Bounds from closed walks for the Hubbard model on the Bernal stack of honeycomb lattices at n = 1

Spin-½ electrons move on an infinite three-dimensional lattice with sites A, B, C and D in each cell. Each cell's bonds, with the far end's cell offset in brackets, are of two types:
  α (in the layers): A–B, C–D, B–A(1,0,0), D–C(1,0,0), B–A(0,1,0), D–C(0,1,0), with t = 1
  β (between layers): B–C, C–B(0,0,1), with t = 0.25
Coordination numbers are 3 for A and D, and 5 for B and C.

  H = −Σ_bonds t T_ij + Σ_sites U d_i,

with T_ij = Σ_σ (c†_iσ c_jσ + h.c.), n_i = n_i↑ + n_i↓ and d_i = n_i↑ n_i↓. Here U = 16. There is n = 1 electron per site, and e is the ground-state energy per site. What do closed walks prove about e and ⟨d⟩?

Bounds are rounded outwards (lower ones down, upper ones up). Gaps come from the printed bounds, as does the percentage after “at least”, which is rounded down.

The Langer–Mattis bound. The lattice is bipartite, with A and C on one side and B and D on the other, so averaging over particle–hole conjugation makes every ⟨n_iσ⟩ = ½. Then b_iσ = (2n_i,−σ − 1)c_iσ has {b, b†} = 1 and ⟨{c, b†}⟩ = 0, so c and b obey Pauli's principle as two orbitals would. Since d = (c†b + b†c)/4 + n_σ/2, H is quadratic in them apart from U/4 per site, and a level ε of the hopping matrix gives the block [[ε, 2], [2, 0]] for each spin. Filling the negative levels gives
  e ≥ 4 − avg √(ε² + 16),
where avg is the mean over that matrix's spectrum. The Fermi sea in a staggered magnetic field ±Δ has ⟨d_i⟩ = ¼ − m_i², m_i being its staggered shift of ⟨n_i↑⟩. With |U|m² ≥ 2Δm − Δ²/|U|,
  e ≤ 4 + Δ²/16 − avg √(ε² + Δ²).

At wave vector k the levels solve ε⁴ − (6.125 + 4 cos k₁ + 4 cos k₂ + 0.125 cos k₃ + 4 cos(k₁ − k₂))ε² + 15 + 16 cos k₁ + 16 cos k₂ + 2 cos 2k₁ + 4 cos(k₁ + k₂) + 16 cos(k₁ − k₂) + 2 cos 2k₂ + 4 cos(2k₁ − k₂) + 4 cos(k₁ − 2k₂) + 2 cos(2k₁ − 2k₂) = 0. Let w count the walks of j steps to each site, weighted by the product of their t. Then Σw², averaged over the start, is M_2j = avg ε^2j.
  From A (and likewise D), by j:
    1: 1 on B(−1,0,0), B(0,−1,0), B. Σw² = 3.
    2: 3 on A; 1 on A(−1,0,0), A(−1,1,0), A(0,−1,0), A(0,1,0), A(1,−1,0), A(1,0,0); 0.25 on C(−1,0,−1), C(−1,0,0), C(0,−1,−1), C(0,−1,0), C(0,0,−1), C. Σw² = 15.375.
    3: 5.125 on 3 sites; 2 on 3 sites; 1 on 6 sites; 0.5 on 6 sites; 0.25 on 6 sites; 0.0625 on 6 sites. Σw² = 12633/128.
  From B (and likewise C), by j:
    1: 1 on A, A(0,1,0), A(1,0,0); 0.25 on C(0,0,−1), C. Σw² = 3.125.
    2: 3.125 on B; 1 on B(−1,0,0), B(−1,1,0), B(0,−1,0), B(0,1,0), B(1,−1,0), B(1,0,0); 0.25 on D(−1,0,−1), D(−1,0,0), D(0,−1,−1), D(0,−1,0), D(0,0,−1), D; 0.0625 on B(0,0,−1), B(0,0,1). Σw² = 2067/128.
Carried on to j = 6, this gives M_2 = (2 × 3 + 2 × 3.125)/4 = 3.0625, M_4 = (2 × 15.375 + 2 × 2067/128)/4 = 4035/256, M_6 ≈ 101.65, M_8 ≈ 735.57, M_10 ≈ 5707.2 and M_12 ≈ 46450. Numbers marked ≈ are rounded from exact fractions, which the later steps use.

In x = ε², the square root has negative even derivatives and positive odd ones. So Gauss's quadrature overestimates its mean, and Radau's, with an extra node at x = 0, underestimates it.
  One Gauss node, at M_2: e ≥ 4 − √(3.0625 + 16) ≥ −0.3661.
  One Radau node, at M_4/M_2 = 4035/784 with weight M_2²/M_4 = 2401/4035, and Δ = 7.8: 4 + 3.8025 − (1634/4035) × 7.8 − (2401/4035)√(4035/784 + 60.84) gives e ≤ −0.1898.
More nodes are zeros of the orthogonal polynomials P_(j+1) = εP_j − a_j P_(j−1), with a_j = 3.0625, 817/392, ≈3.2165, ≈1.9830, ≈3.3306, ≈2.2194. An equation with ≈ has rounded coefficients, and the nodes solve the exact one. Each sum is of weight × square root, and its bound is certified from unrounded values.
  Gauss, to M_6: x² − 8.3632x + 9.8505 ≈ 0 at 1.41841 and 6.94477; 0.70250 × 4.17354 + 0.29750 × 4.79007 ≈ 4.35696, so e ≥ −0.3570.
  Radau, to M_8, Δ = 7.8: x² − 10.346x + 20.056 ≈ 0 at 2.58378 and 7.76238; 0.20607 × 7.80000 + 0.59868 × 7.96390 + 0.19525 × 8.28266 ≈ 7.99236, so e ≤ −0.1898.
  Gauss, to M_10: x³ − 13.677x² + 47.911x − 32.808 ≈ 0 at 0.90146, 4.28815 and 8.48713; 0.50726 × 4.11114 + 0.37551 × 4.50424 + 0.11723 × 4.94845 ≈ 4.35691, so e ≥ −0.3570.
  Radau, to M_12, Δ = 7.8: x³ − 15.896x² + 70.873x − 77.321 ≈ 0 at 1.61902, 5.34937 and 8.92774; 0.11863 × 7.80000 + 0.51828 × 7.90310 + 0.28454 × 8.13568 + 0.07855 × 8.35271 ≈ 7.99236, so e ≤ −0.1898.
Walks of 16, 24 or 32 steps give −0.3570 ≤ e ≤ −0.1898, in 0.1 s. By Radau's rule the lower formula is at most −0.3569.

Anderson's bound instead spreads one cell of H − μN over equivalent terms of an operator h on the sites C000 A001 B001 C001 A011 A101, numbered from 1, and takes its lowest level over all particle numbers. Sites are named by position, so B100 is site B of cell (1,0,0). The best weights, at μ = 8, round to
  h = −6(T_23 + T_35 + T_36)/3 − 0.5(T_13 + T_34)/2 + 32(d_2 + d_5 + d_6)/3 + 32 d_3 − 16(n_2 + n_5 + n_6)/3 − 16 n_3.
With 0, 1, 2, … electrons the lowest levels are about 0.00, −17.03, −23.89, −28.83, −33.498, −33.503, −33.503, −33.503, −33.498, −28.83, −23.89, −17.03, 0.00. The proved minimum gives e ≥ [−33.5030 + 8 × 4]/4 ≥ −0.3758.
Below, U varies, and the best bounds' gap is relative to |upper bound|.
U | Langer–Mattis | cluster | upper bound | gap
4 | −0.9228 | −1.0936 | −0.6858 | 35%
8 | −0.6183 | −0.7044 | −0.3710 | 67%
16 | −0.3570 | −0.3758 | −0.1898 | 88%
32 | −0.1878 | −0.1891 | −0.0955 | 97%
64 | −0.0953 | −0.0946 | −0.0477 | 98%
The cluster is better at U = 64. At large U the two formulas tend to −6.125/|U| and −3.0625/|U|.

At U = 16, a matrix-product state of bond dimension 120 on independent rods improves the upper bound to −0.1938, so at least 2% of the gap between the two 32-step bounds lies on the upper side. Thus −0.3570 ≤ e ≤ −0.1938. The lower bound comes from walks of 32 steps, by a separate certificate that is not shown. Since e is concave in U with slope ⟨d⟩, the chord to U = 64 gives ⟨d⟩ ≥ (−0.0946 + 0.1938)/48 ≥ 0.002, and that to U = 8 gives ⟨d⟩ ≤ (−0.1938 + 0.6183)/8 ≤ 0.054. Uncertified, the lower formula's slope is 0.020, and the best trial state has 0.012.